Temple and Schur bounds for Mn₅ as a four-armed star

Site 1 is Mn³⁺ (s = 2); sites 2, 3, 4, 5 are Mn⁴⁺ (s = 3/2). H = Σ J Sᵢ·Sⱼ over 4 bonds (model values, cm⁻¹):
J = 45 on 1–5
J = 44 on 1–4
J = 40 on 1–2
J = −10 on 1–3
Bound E(S), the lowest energy of total spin S, and find the ground state's spin.

Bounds are rounded outwards (lower ones down, upper ones up), and the squared elements w and the terms of Schur's sum are rounded up. Errors and differences come from the printed numbers.

With S(…) summing spins, H is H₀ = 44 S₁·S(2,4,5) plus V = −4 S₁·S₂ − 10 S₁·S₃ + S₁·S₅. If S(2,5), S(2,4,5) and S(1,2,4,5) have spins a, b and c, H₀ has Kambe's levels ε = −22 b(b+1) + 22 c(c+1) − 132. Piece by piece,
  −4 S₁·S₂ ≥ −4×2×(3/2) = −12
  −10 S₁·S₃ ≥ −10×2×(3/2) = −30
  S₁·S₅ ≥ −(3/2)×(2 + 1) = −4.5
So V ≥ −12 − 30 − 4.5 = −46.5.

By Weyl, a sector's nth level is at least its nth ε − 46.5; ρ is this bound for n = 2. Its first Kambe state has ⟨H⟩ = η ≥ E, where each bond of V adds J × projection factors × the dot product of the groups it joins. V's squared elements w to other states follow from 6j symbols, and only nonzero ones are listed. Temple gives E ≥ η − Σw/(ρ − η) if η < ρ. The Schur complement gives E ≥ L if L < ρ and Σ w/(ε − 46.5 − L) ≤ η − L.

S = 1, 30 multiplets: (a, b, c) = (3, 9/2, 5/2) at ε = −484, (2, 7/2, 3/2) at −396, (3, 7/2, 3/2) at −396, (1, 5/2, 1/2) at −308, …
  η = −484 − 4×(1/3)×(−11) − 10×(−4/7)×(−21/4) + 1×(1/3)×(−11) = −503, and ρ = −442.5.
  To (2, 7/2, 5/2) at −286: w = (−4 − 1)²×25/24 < 26.042
  To (3, 7/2, 5/2) at −286: w = (−4 + 1)²×25/72 = 3.125
  Temple: E ≥ −503 − 29.167/60.5 ≥ −503.483.
  Schur: L = −503.171 works, as 26.042/170.671 + 3.125/170.671 ≤ 0.15259 + 0.01832 = 0.17091 ≤ 0.171.

S = 2, 40 multiplets: (a, b, c) = (3, 9/2, 5/2) at ε = −484, (2, 7/2, 3/2) at −396, (3, 7/2, 3/2) at −396, (3, 9/2, 7/2) at −330, …
  η = −484 − 4×(1/3)×(−11) − 10×(−4/7)×(−13/4) + 1×(1/3)×(−11) = −3441/7, between −491.57143 and −491.57142, and ρ = −442.5.
  To (3, 9/2, 7/2) at −330: w = 10²×132/49 < 269.39
  To (2, 7/2, 5/2) at −286: w = (−4 − 1)²×25/24 < 26.042
  To (3, 7/2, 5/2) at −286: w = (−4 + 1)²×25/72 = 3.125
  Temple: E ≥ −491.57143 − 298.557/49.07142 ≥ −497.656.
  Schur: L = −494.044 works, as 269.39/117.544 + 26.042/161.544 + 3.125/161.544 ≤ 2.29183 + 0.16121 + 0.01935 = 2.47239 ≤ 2.47257.

S = 3, 39 multiplets: (a, b, c) = (3, 9/2, 5/2) at ε = −484, (2, 7/2, 3/2) at −396, (3, 7/2, 3/2) at −396, (3, 9/2, 7/2) at −330, …
  η = −484 − 4×(1/3)×(−11) − 10×(−4/7)×(−1/4) + 1×(1/3)×(−11) = −3321/7, between −474.42858 and −474.42857, and ρ = −442.5.
  To (3, 9/2, 7/2) at −330: w = 10²×495/98 < 505.11
  To (2, 7/2, 5/2) at −286: w = (−4 − 1)²×25/24 < 26.042
  To (3, 7/2, 5/2) at −286: w = (−4 + 1)²×25/72 = 3.125
  Temple: E ≥ −474.42858 − 534.277/31.92857 ≥ −491.163.
  Schur: L = −479.53 works, as 505.11/103.03 + 26.042/147.03 + 3.125/147.03 ≤ 4.90256 + 0.17713 + 0.02126 = 5.10095 ≤ 5.10142.

S = 4, 31 multiplets: (a, b, c) = (3, 9/2, 5/2) at ε = −484, (3, 9/2, 7/2) at −330, (2, 7/2, 5/2) at −286, (3, 7/2, 5/2) at −286, …
  η = −484 − 4×(1/3)×(−11) − 10×(−4/7)×(15/4) + 1×(1/3)×(−11) = −3161/7, between −451.57143 and −451.57142, and ρ = −376.5.
  To (3, 9/2, 7/2) at −330: w = 10²×495/98 < 505.11
  To (2, 7/2, 5/2) at −286: w = (−4 − 1)²×25/24 < 26.042
  To (3, 7/2, 5/2) at −286: w = (−4 + 1)²×25/72 = 3.125
  Temple: E ≥ −451.57143 − 534.277/75.07142 ≥ −458.689.
  Schur: L = −458.002 works, as 505.11/81.502 + 26.042/125.502 + 3.125/125.502 ≤ 6.19752 + 0.20751 + 0.02491 = 6.42994 ≤ 6.43057.

Diagonalization certifies −503.135265 ≤ E(1) ≤ −503.135264. Errors from that upper end, relative to η − E ≈ −503 + 503.135264 = 0.135264, with Schur and Ritz keeping the lowest Kambe states exactly:
  Weyl: ≥ −530.5 (20231%)
  Temple: ≥ −503.483 (257%)
  1 state: ≥ −503.171 (26%), ≤ −503 (100%)
  3 states: ≥ −503.174 (29%), ≤ −503.000 (100%)
  6 states: ≥ −503.174 (29%), ≤ −503.000 (100%)
  11 states: ≥ −503.135293 (0.021%), ≤ −503.13512 (0.11%)
Schur's bound holds at every size, but need not rise with it.
Second-order perturbation theory, −503 − 26.042/198 − 3.125/198 ≈ −503.147, is too low by 8.7% of η − E.

For other spins Weyl gives E(0) ≥ −442.5 from (2, 7/2, 3/2), E(5) ≥ −376.5 from (3, 9/2, 7/2), E(6) ≥ −178.5 from (3, 9/2, 9/2), and no less for the rest. So S = 1 is lowest, by between −494.044 + 503.135264 = 9.091264 and −491.57142 + 503.135265 = 11.563845 cm⁻¹.